Spectral gap of a quantum graph with nine vertices and 14 wires

The wires are AB, BC, DE, DG, EH, GH of length 1; AC, AF, BH, CD, CF, DH, EI, FG of length 2. The Hamiltonian is −d²/dx², with ψ continuous and outgoing slopes that add up to zero at each vertex, so λ₁ = 0. Bound the gap λ₂. How far does it fall when a wire is cut at its midpoint?

Bounds are rounded outwards (lower ones down, upper ones up). Percentages and ratios come from the printed bounds.

Cutting EI disconnects the graph, so rearrangement compares it only with an interval of the same length 22 (Nicaise): λ₂ ≥ π²/484 ≥ 0.0203.

From above, take ψ linear on each wire, with A = −6, B = −4, C = −4, D = 4, E = 7, F = −5, G = 2, H = 4, I = 12.

wire | ℓ | ∫ψ′² | ∫ψ | ∫ψ²
AB | 1 | 4 | −5 | 76/3
AC | 2 | 2 | −10 | 152/3
AF | 2 | 1/2 | −11 | 182/3
BC | 1 | 0 | −4 | 16
BH | 2 | 32 | 0 | 32/3
CD | 2 | 32 | 0 | 32/3
CF | 2 | 1/2 | −9 | 122/3
DE | 1 | 9 | 11/2 | 31
DG | 1 | 4 | 3 | 28/3
DH | 2 | 0 | 8 | 32
EH | 1 | 9 | 11/2 | 31
EI | 2 | 25/2 | 19 | 554/3
FG | 2 | 49/2 | −3 | 38/3
GH | 1 | 4 | 3 | 28/3
all | 22 | 134 | 2 | 1574/3

With its mean removed, λ₂ ≤ 134/(1574/3 − 2²/22) = 2211/8654 ≤ 0.2555.

On all such functions, ∫ψ′² − 0.24∫ψ² has the diagonal (1.6, 2.18, 1.94, 2.52, 2.18, 1.02, 2.18, 2.52, 0.34) and the off-diagonals −1.04 for ℓ = 1 and −0.58 for ℓ = 2. Of its pivots 1.60, 1.50, 0.395, 1.67, 1.53, −5.03, 2.11, 1.57, 0.045, one is negative, so these functions' gap exceeds 0.24. The rest of a general ψ vanishes at the vertices, adds its energy without a cross term, and costs at least π²/4. By Cauchy–Schwarz, 1/λ₂ ≤ 1/0.24 + 4/π², so λ₂ ≥ 0.2187. Dividing the wires into equal elements, the same two arguments give:

length | nodes | lower | upper | width/upper | time
1 | 17 | 0.2365 | 0.2424 | 2.4% | 1 ms
1/2 | 39 | 0.2373 | 0.2388 | 0.63% | 2 ms
1/4 | 83 | 0.23754 | 0.23791 | 0.16% | 4 ms
1/8 | 171 | 0.237597 | 0.237688 | 0.038% | 20 ms

On a wire of length ℓ, a solution of energy k² is fixed by its end values, which allows an exact count. The number of levels below k² is Σ⌊kℓ/π⌋ plus the number of negative Gaussian pivots of the vertex matrix with diagonal Σ cot kℓ and off-diagonals −1/sin kℓ.

Here every kℓ is below π, so only the pivots count.

k | pivots, A to I | count
0.48745 | 3.24, 3.05, 0.650, 2.88, 2.87, −18.6, 4.19, 2.87, 4.9×10⁻⁵ | 1
0.48746 | 3.24, 3.04, 0.650, 2.88, 2.87, −18.6, 4.19, 2.87, −3.0×10⁻⁵ | 2

The count alone gives 0.2376075 ≤ λ₂ ≤ 0.2376173, and its lower bound is 12 times the first one.

A cut only removes a constraint, so it cannot raise λ₂. The same count is repeated for each wire that lies on a loop.

cut | trial ψ at its vertices | new λ₂ ≥ | new λ₂ ≤ | change of midpoint
BH | −4, 4 | 0.14574 | 0.14575 | −39%
CD | −4, 4 | 0.14551 | 0.14552 | −39%
FG | −5, 2 | 0.14601 | 0.14602 | −39%
DE | 4, 7 | 0.18260 | 0.18261 | −23%
EH | 7, 4 | 0.18405 | 0.18406 | −23%
AB | −6, −4 | 0.21026 | 0.21028 | −12%
AC | −6, −4 | 0.23202 | 0.23203 | −2.4%
DG | 4, 2 | 0.22647 | 0.22648 | −4.7%
GH | 2, 4 | 0.22498 | 0.22499 | −5.3%
AF | −6, −5 | 0.23119 | 0.23120 | −2.7%
CF | −4, −5 | 0.23683 | 0.23684 | −0.33%
BC | −4, −4 | 0.23657 | 0.23658 | −0.44%
DH | 4, 4 | 0.23760 | 0.23761 | unresolved

Among these, the largest fall is 39%, for CD.